Is Seidl's plan optimal for two electrons with a softened Coulomb repulsion?

On a continuous line, the unit cells from x = 0 to 11 have constant densities ρ = A 0.1, B 0.15, C 0.2, D 0.3, E 0.25, F 0.25, G 0.3, H 0.2, J 0.1, K 0.1, L 0.05. Pairs at distance d repel with w = 1/√(d² + 12.25). V is the least mean repulsion of any plan, a joint distribution of the 2 positions with density ρ.

Bounds on V are rounded outwards (lower ones down, upper ones up), and percentages come from the printed numbers. Numbers after “at least” are rounded down, and those after “within” up, as is the constant κ.

With ∫xρ = 10.1 and ∫x²ρ ≈ 63.77, the mean d² of a pair is at most 2(63.77 − 102.01/2) ≈ 25.5, which would need a fixed centre of mass. As w is falling and convex in d², V ≥ 0.162.

The running totals of ρ are 0.1, 0.25, 0.45, 0.75, 1, 1.25, 1.55, 1.75, 1.85, 1.95, 2. Seidl's plan puts particles where they reach t and t + 1, for t uniform in (0, 1), moving linearly through
t | positions | repulsion, at the unrounded positions
0 | 0, 5 | 0.164
0.1 | 1, 5.4 | 0.178
0.25 | 2, 6 | 0.188
0.45 | 3, 6.67 | 0.197
0.55 | 3.33, 7 | 0.197
0.75 | 4, 8 | 0.188
0.85 | 4.4, 9 | 0.173
0.95 | 4.8, 10 | 0.160
1 | 5, 11 | 0.144
Integrating over t gives V ≤ 0.1835423. The plan would be optimal if w were convex in d, but w is concave below d ≈ 2.47. The tangent at d = 4.46 stays under w down to 0, and using it on that stretch makes w convex and gives V ≥ 0.1829756. The two differ because neighbours come within 3.67.

A plan on cell centres becomes a continuous one, with the same distances, when all particles slide together across their cells. This one gives V ≤ 0.18396:
probability | cells | d | repulsion, rounded
0.1 | AF | 5 | 0.16385
0.15 | BF | 4 | 0.18814
0.2 | CG | 4 | 0.18814
0.1 | DG | 3 | 0.21693
0.2 | DH | 4 | 0.18814
0.1 | EJ | 4 | 0.18814
0.1 | EK | 5 | 0.16385
0.05 | EL | 6 | 0.14396

For a lower bound, take any plan and round each coordinate up or down at random, independently and without bias, to a mesh of spacing h. That adds a variance of h²/6 on average, so if w″ ≤ κ the repulsion rises by at most κh²/6 for each pair. Here w″ peaks at d² = 18.375, and κ = 0.00473 suffices. Whatever the plan, each cell's weight goes equally to its ends, giving node occupations m. So for any potential u on the nodes, the rounded plan costs at least the mesh bound, Σmu + min(repulsion − Σu), minimized over all their configurations. For h = 1, with an optimal u rounded:
x = 0, 1, 2, 3, 4, 5, 6, 7, 8, 9, 10, 11: m = 0.05, 0.125, 0.175, 0.25, 0.275, 0.25, 0.275, 0.25, 0.15, 0.1, 0.075, 0.025; u = 0.01988, 0.04418, 0.06848, 0.09308, 0.12187, 0.14175, 0.11745, 0.09285, 0.06406, 0.03977, 0.01988, 0
Rounded down, Σmu is 0.181310 and the minimum is 0.002206, with particles at 4 and 9.

Finer meshes, with upper bounds from sliding plans across cells of side h (the best of which stands for V in gap/V), give
h | nodes | mesh bound | κh²/6, rounded up | V ≥ | V ≤ | gap/V | time
1 | 12 | 0.18351 | 0.00079 | 0.18272 | 0.18396 | 0.68% | 0.01 s
1/2 | 23 | 0.18349 | 0.00020 | 0.18329 | 0.18369 | 0.22% | 0.01 s
1/4 | 45 | 0.183456 | 0.000050 | 0.183406 | 0.183575 | 0.092% | 0.01 s
1/8 | 89 | 0.183480 | 0.000013 | 0.183467 | 0.183516 | 0.027% | 0.03 s
1/16 | 177 | 0.1834910 | 0.0000031 | 0.1834879 | 0.1834970 | 0.0050% | 0.07 s
1/32 | 353 | 0.1834916 | 0.0000008 | 0.1834908 | 0.1834942 | 0.0019% | 0.2 s

In the finest mesh plan, particles come as close as 0.031, and the centre of mass has variance 1.8, against 1.9 in Seidl's. A particle's mean distance to its nearest neighbour, by its cell, is (uncertified)
cell | A | B | C | D | E | F | G | H | J | K | L
Seidl's plan | 4.70 | 4.20 | 3.83 | 3.78 | 4.80 | 4.40 | 3.78 | 3.83 | 4.30 | 4.90 | 5.60
mesh plan | 4.78 | 4.27 | 3.90 | 3.87 | 4.57 | 4.17 | 3.86 | 3.90 | 4.37 | 4.97 | 5.67

The best of these bounds are 0.1834908 ≤ V ≤ 0.1834942, so Seidl's plan is too high by at least 0.026%. Changing the range in w = 1/√(d² + s), and taking the better of the mesh h = 1/16 and the bounds from Seidl's plan:
s | V ≥ | V ≤ | Seidl's plan | which is
1 | 0.2344 | 0.2345 | 0.2345 | optimal, as the tangent at d = 1.28 leaves w unchanged at all its distances
4 | 0.2167 | 0.2168 | 0.2168 | optimal, as the tangent at d = 2.55 leaves w unchanged at all its distances
30.25 | 0.14310 | 0.14311 | 0.14457 | too high by at least 1.0%
110.25 | 0.087063 | 0.087065 | 0.088376 | too high by at least 1.5%